LiHe⁴⁺ at a bond length of 15, lowest δ state: bounding the electron's mean position along the axis from both sides by a moment bootstrap

An electron moves around two fixed nuclei on the z axis: A, of charge 3, at z = −7.5, and B, of charge 2, at z = 7.5. Its distances are a from A and b from B. E is the lowest level with angular momentum 2 about the z axis. In atomic units, without the constant Coulomb energy between A and B,
  H = −∇²/2 + V, with V = −3/a − 2/b.
Take it as known from a trial state that E ≤ −0.631622. The trial state's other means are not bounds, however. The task is to bound the electron's mean position along the axis in the exact state, without a basis set.

The configurations are |a − b| ≤ 15 ≤ a + b. Let c = (a² + b² − 225)/(2ab), the cosine of the angle between the directions to A and B. The lowest state is unique and has no nodes beyond those that its symmetry forces, so it is χ times a function of a and b, where χ = (x + iy)². As ∇²χ = 0, ∇²(χf) = χΔf, where Δf = ∇²f + 2∇χ·∇f/χ. Then
  |∇a|² = 1, |∇b|² = 1, ∇a·∇b = c, Δa = 6/a, Δb = 6/b.
The quantity to bound is the mean of O = a²/30 − b²/30. In the trial state, which comes from a large variational calculation, this mean is about −7.36 (computed).

Let ψ be the lowest state, ⟨X⟩ the mean of X with weight |ψ|², and g = ∇ ln(ψ/χ). For any function f, ⟨f(H − E)⟩ = 0, which after integrating by parts reads
  ⟨f|g|²/2 + f(V − E) − Δf/4⟩ = 0.
For any vector field Y, integrating by parts gives
  ⟨Y·g + div Y/2⟩ = 0,
where div includes the weight |χ|², so that div(h∇v) = ∇h·∇v + hΔv. Here Y and ∇f must stay bounded near the charges, have no jumps, and grow at most like a power, so that no boundary term is left. The bootstrap keeps a few of these identities, forgets that they come from a wave function, and allows any probability distribution of the configuration and of g that satisfies them. The bound is the most extreme mean of any allowed distribution. An identity that this distribution already satisfies can't improve it alone. One that it violates may not either, if other distributions tie with it. To prove a bound, add the identities with multipliers, so that f and Y become sums. Completing the square in g gives
  ⟨f(V − E) − Δf/4 + div Y/2 − |Y|²/(2f)⟩ ≤ 0, provided that f ≥ 0.
As f ≥ 0, this stays true with E raised to −0.631622. Call the function in these brackets U. Then if O + U ≥ C everywhere, ⟨O⟩ ≥ C, and if O − U ≤ C everywhere, ⟨O⟩ ≤ C. “Proved” means that this was verified rigorously for all configurations by Bernstein subdivision. Proved bounds are rounded outwards. Limits are for ε → 0⁺, and a vanishing probability can still add to a mean that is large there. The distributions are rounded, so they meet even the kept identities only to within about 3% of their terms.

Each round scans a list of 26 simple identities (27 for the upper bound) for single additions, taking each f with its matching Y. It also looks for groups, by adding all the identities up to some degree and, if they gain, dropping the least useful in turn. It sets aside additions that gain too little, are numerically doubtful, or would bring more than 6 new identities or 14 in all. Of the rest it keeps the one with the largest estimate of ln(old gap/new gap)/(n + 1), even if another has a better bound. Here n is the number of identities added, and the gap is to the trial state's mean of O. Any other additions shown are picked afterwards, and only if their bounds are worse and don't nearly tie. The tests on the distributions also come afterwards, and play no part in the choice.

First the lower bound. Start with (1), (2) and (3):
  (1) f = 1: ⟨|g|²⟩/2 − 3⟨1/a⟩ − 2⟨1/b⟩ − E = 0.
  (2) Y = ∇a: ⟨∇a·g⟩ + 3⟨1/a⟩ = 0.
  (3) Y = ∇b: ⟨∇b·g⟩ + 3⟨1/b⟩ = 0.
No bound is found with these alone, so the search first adds (4), (5) and (6):
  (4) f = b²: ⟨b²|g|²⟩/2 − 7/2 − 3⟨b²/a⟩ − 2⟨b⟩ − E⟨b²⟩ = 0.
  (5) Y = b²∇a: ⟨b²∇a·g⟩ + 3⟨b²/a⟩ + ⟨bc⟩ = 0.
  (6) Y = b²∇b: ⟨b²∇b·g⟩ + 4⟨b⟩ = 0.
With f = 1 + 0.271b² and Y = (4 + 0.26b²)∇a + (0.98 + 0.007b²)∇b, ⟨O⟩ ≥ −7.58 is proved.
The allowed distribution with the smallest ⟨O⟩ is about this one (computed), which no wave function has:
  probability 0.86 at a = 2.88, b = 14.78 (on the side of A), with g = −1.01∇a − 0.042∇b
  probability 0.14 at a = 3.5, b = 18.5 (on the axis, on the side of A), with g = −0.992∇a − 0.036∇b

Round 1. Some of the candidate identities, tested on this distribution with E = −0.631622:
  (7) Y = a²∇b: ⟨a²∇b·g⟩ + 3⟨a²/b⟩ + ⟨ac⟩ = 0.
    Here the left side is −2.21 + 1.73 + 0.54 ≈ 0.06.
  (8) Y = b∇b: ⟨b∇b·g⟩ + 7/2 = 0.
    Here the left side is −3.46 + 3.50 ≈ 0.04.
  (9) Y = b∇a: ⟨b∇a·g⟩ + 3⟨b/a⟩ + ⟨c⟩/2 = 0.
    Here the left side is −15.5 + 15.5 + 0.08 ≈ 0.08.
  (10) Y = ab∇a: ⟨ab∇a·g⟩ + 7⟨b⟩/2 + ⟨ac⟩/2 = 0.
    Here the left side is −46.3 + 53.6 + 0.3 ≈ 7.6.
Adding identities to those kept so far would give (computed):
  (7): ⟨O⟩ ≥ −7.553
  (8): ⟨O⟩ ≥ −7.563
  (9): no gain (meaning under about 1% of what is left to gain)
  (10): ⟨O⟩ ≥ −7.439
Keep (10). With f = 0.94 + 0.247b² and Y = (4.77 + 0.018ab + 0.23b²)∇a + (0.63 + 0.006b²)∇b, ⟨O⟩ ≥ −7.442 is proved.
The allowed distribution with the smallest ⟨O⟩ is about this one (computed), which no wave function has:
  probability 0.87 at a = 3.39, b = 14.75 (on the side of A), with g = −1.02∇a − 0.035∇b
  probability 0.13 at a = 3.8, b = 18.8 (on the axis, on the side of A), with g = −0.99∇a − 0.031∇b
  probability 0.049ε at a = ε, b = 15 + ε (at A), with g = −∇a − 0.035∇b

Round 2. Some of the candidate identities, tested on this distribution with E = −0.631622:
  (11) f = a: ⟨a|g|²⟩/2 − 3⟨1/a⟩/2 − 3 − 2⟨a/b⟩ − E⟨a⟩ = 0.
    Here the left side is 1.80 − 0.51 − 3.00 − 0.45 + 2.17 ≈ 0.01.
  (12) Y = a∇b: ⟨a∇b·g⟩ + 3⟨a/b⟩ + ⟨c⟩/2 = 0.
    Here the left side is −0.730 + 0.679 + 0.083 ≈ 0.032.
  (9) as above.
    Here the left side is −15.6 + 15.5 + 0.08 ≈ −0.02.
  (13) Y = a∇a: ⟨a∇a·g⟩ + 7/2 = 0.
    Here the left side is −3.52 + 3.50 ≈ −0.02.
Adding identities to those kept so far would give (computed):
  (9): no gain
  (11), (12) and (13): ⟨O⟩ ≥ −7.405
  (13): ⟨O⟩ ≥ −7.436
Keep (11), (12) and (13). Leaving one of them out would give, for example (computed):
  (11) and (12) alone: ⟨O⟩ ≥ −7.431
  (11) and (13) alone: ⟨O⟩ ≥ −7.424
With f = 38.424 − 1.9a + 0.281b² and Y = (42.2 − 2a + 0.024ab + 0.26b²)∇a + (0.9 + 0.4a + 0.007b²)∇b, ⟨O⟩ ≥ −7.408 is proved.
The allowed distribution with the smallest ⟨O⟩ is about this one (computed), which no wave function has:
  probability 0.483 at a = 3.05, b = 14.02 (on the side of A), with g = −∇a − 0.04∇b
  probability 0.45 at a = 4.15, b = 16.42 (on the side of A), with g = −0.994∇a − 0.042∇b
  probability 0.043 at a = 0.7, b = 15.7 (on the axis, on the side of A), with g = −0.989∇a − 0.027∇b
  probability 0.024 at a = 3.7, b = 18.7 (on the axis, on the side of A), with g = −0.982∇a − 0.037∇b

Round 3. Some of the candidate identities, tested on this distribution with E = −0.631622:
  (14) f = a³: ⟨a³|g|²⟩/2 − 6⟨a⟩ − 2⟨a³/b⟩ − 3⟨a²⟩ − E⟨a³⟩ = 0.
    Here the left side is 23.9 − 20.8 − 6.0 − 37.8 + 29.7 ≈ −11.0.
  (8) as above.
    Here the left side is −3.54 + 3.50 ≈ −0.04.
  (9) as above.
    Here the left side is −15.3 + 15.3 + 0.08 ≈ 0.08.
  (15) f = a²: ⟨a²|g|²⟩/2 − 7/2 − 2⟨a²/b⟩ − 3⟨a⟩ − E⟨a²⟩ = 0.
    Here the left side is 6.4 − 3.5 − 1.6 − 10.4 + 8.0 ≈ −1.1.
Adding identities to those kept so far would give (computed):
  (8): no gain
  (9): no gain
  (14) and (15): ⟨O⟩ ≥ −7.377
Keep (14) and (15). Leaving one of them out would give, for example (computed):
  (14) alone: no gain
  (15) alone: ⟨O⟩ ≥ −7.402
With f = 45.907 − 2.6a − 0.073a² + 0.27464b² + 0.0043a³ and Y = (46.9 − 2.4a − 0.015ab + 0.265b²)∇a + (1.83 + 0.1a + 0.0065b²)∇b, ⟨O⟩ ≥ −7.378 is proved.
The allowed distribution with the smallest ⟨O⟩ is about this one (computed), which no wave function has:
  probability 0.439 at a = 4.62, b = 14.9 (on the side of A), with g = −0.999∇a − 0.04∇b
  probability 0.42 at a = 2.33, b = 14.63 (on the side of A), with g = −0.992∇a − 0.035∇b
  probability 0.073 at a = 1.6, b = 16.6 (on the axis, on the side of A), with g = −0.987∇a − 0.032∇b
  probability 0.068 at a = 5.2, b = 20.2 (on the axis, on the side of A), with g = −0.985∇a − 0.035∇b

Round 4. Some of the candidate identities, tested on this distribution with E = −0.631622:
  (8) as above.
    Here the left side is −3.49 + 3.50 ≈ 0.01.
  (9) as above.
    Here the left side is −15.3 + 15.2 + 0.08 ≈ −0.02.
  (16) Y = a²b∇a: ⟨a²b∇a·g⟩ + 4⟨ab⟩ + ⟨a²c⟩/2 = 0.
    Here the left side is −214 + 214 + 2 ≈ 2.
  (17) Y = a²∇a: ⟨a²∇a·g⟩ + 4⟨a⟩ = 0.
    Here the left side is −13.7 + 13.9 ≈ 0.2.
Adding identities to those kept so far would give (computed):
  (8): ⟨O⟩ ≥ −7.3747
  (9): ⟨O⟩ ≥ −7.3761
  (16): ⟨O⟩ ≥ −7.3731
  (17): ⟨O⟩ ≥ −7.3756
Keep (16). With f = 45.64 − 2.97a − 0.014a² + 0.26204b² + 0.0022a³ and Y = (46.7 − 2.4a − 0.0312ab + 0.251b² + 0.0024a²b)∇a + (1.52 + 0.14a + 0.006b²)∇b, ⟨O⟩ ≥ −7.3738 is proved.

Now the upper bound. Start with (1), (2) and (3).
No bound is found with these alone, so the search first adds (7), (15) and (17).
With f = 42 + 0.162a² and Y = (43 − 0.1a²)∇a + (2.8 + 0.22a²)∇b, ⟨O⟩ ≤ −6.52 is proved.
The allowed distribution with the largest ⟨O⟩ is about this one (computed), which no wave function has:
  probability 0.91 at a = 3.12, b = 14.83 (on the side of A), with g = −0.964∇a − 0.11∇b
  probability 0.051 at a = 1.9, b = 16.9 (on the axis, on the side of A), with g = −∇a − 0.084∇b
  probability 0.039 at a = 17.1, b = 7.1 (on the side of B), with g = −0.15∇a − 0.751∇b
  probability 0.0056ε at a = 15 + ε, b = ε (at B), with g = −0.261∇a − 0.667∇b

Round 1. Some of the candidate identities, tested on this distribution with E = −0.631622:
  (12) as above.
    Here the left side is −1.10 + 1.13 + 0.06 ≈ 0.09.
  (8) as above.
    Here the left side is −3.30 + 3.50 ≈ 0.20.
  (18) f = b: ⟨b|g|²⟩/2 − 3⟨1/b⟩/2 − 2 − 3⟨b/a⟩ − E⟨b⟩ = 0.
    Here the left side is 7.0 − 0.1 − 2.0 − 14.4 + 9.2 ≈ −0.3.
  (9) as above.
    Here the left side is −14.2 + 14.4 + 0.06 ≈ 0.3.
  (10) as above.
    Here the left side is −45.0 + 51.2 + 0.3 ≈ 6.5.
Adding identities to those kept so far would give (computed):
  (12): ⟨O⟩ ≤ −6.62
  (8): ⟨O⟩ ≤ −6.55
  (8), (9) and (18): ⟨O⟩ ≤ −6.72
  (10): ⟨O⟩ ≤ −6.74
  (9): ⟨O⟩ ≤ −6.63
Keep (10). With f = 59.9 + 0.125a² and Y = (60 − 0.2a² + 0.045ab)∇a + (3.2 + 0.25a²)∇b, ⟨O⟩ ≤ −6.71 is proved.
One more round was tried, but did not end in a better proved bound.

Together, −7.3738 ≤ ⟨O⟩ ≤ −6.71.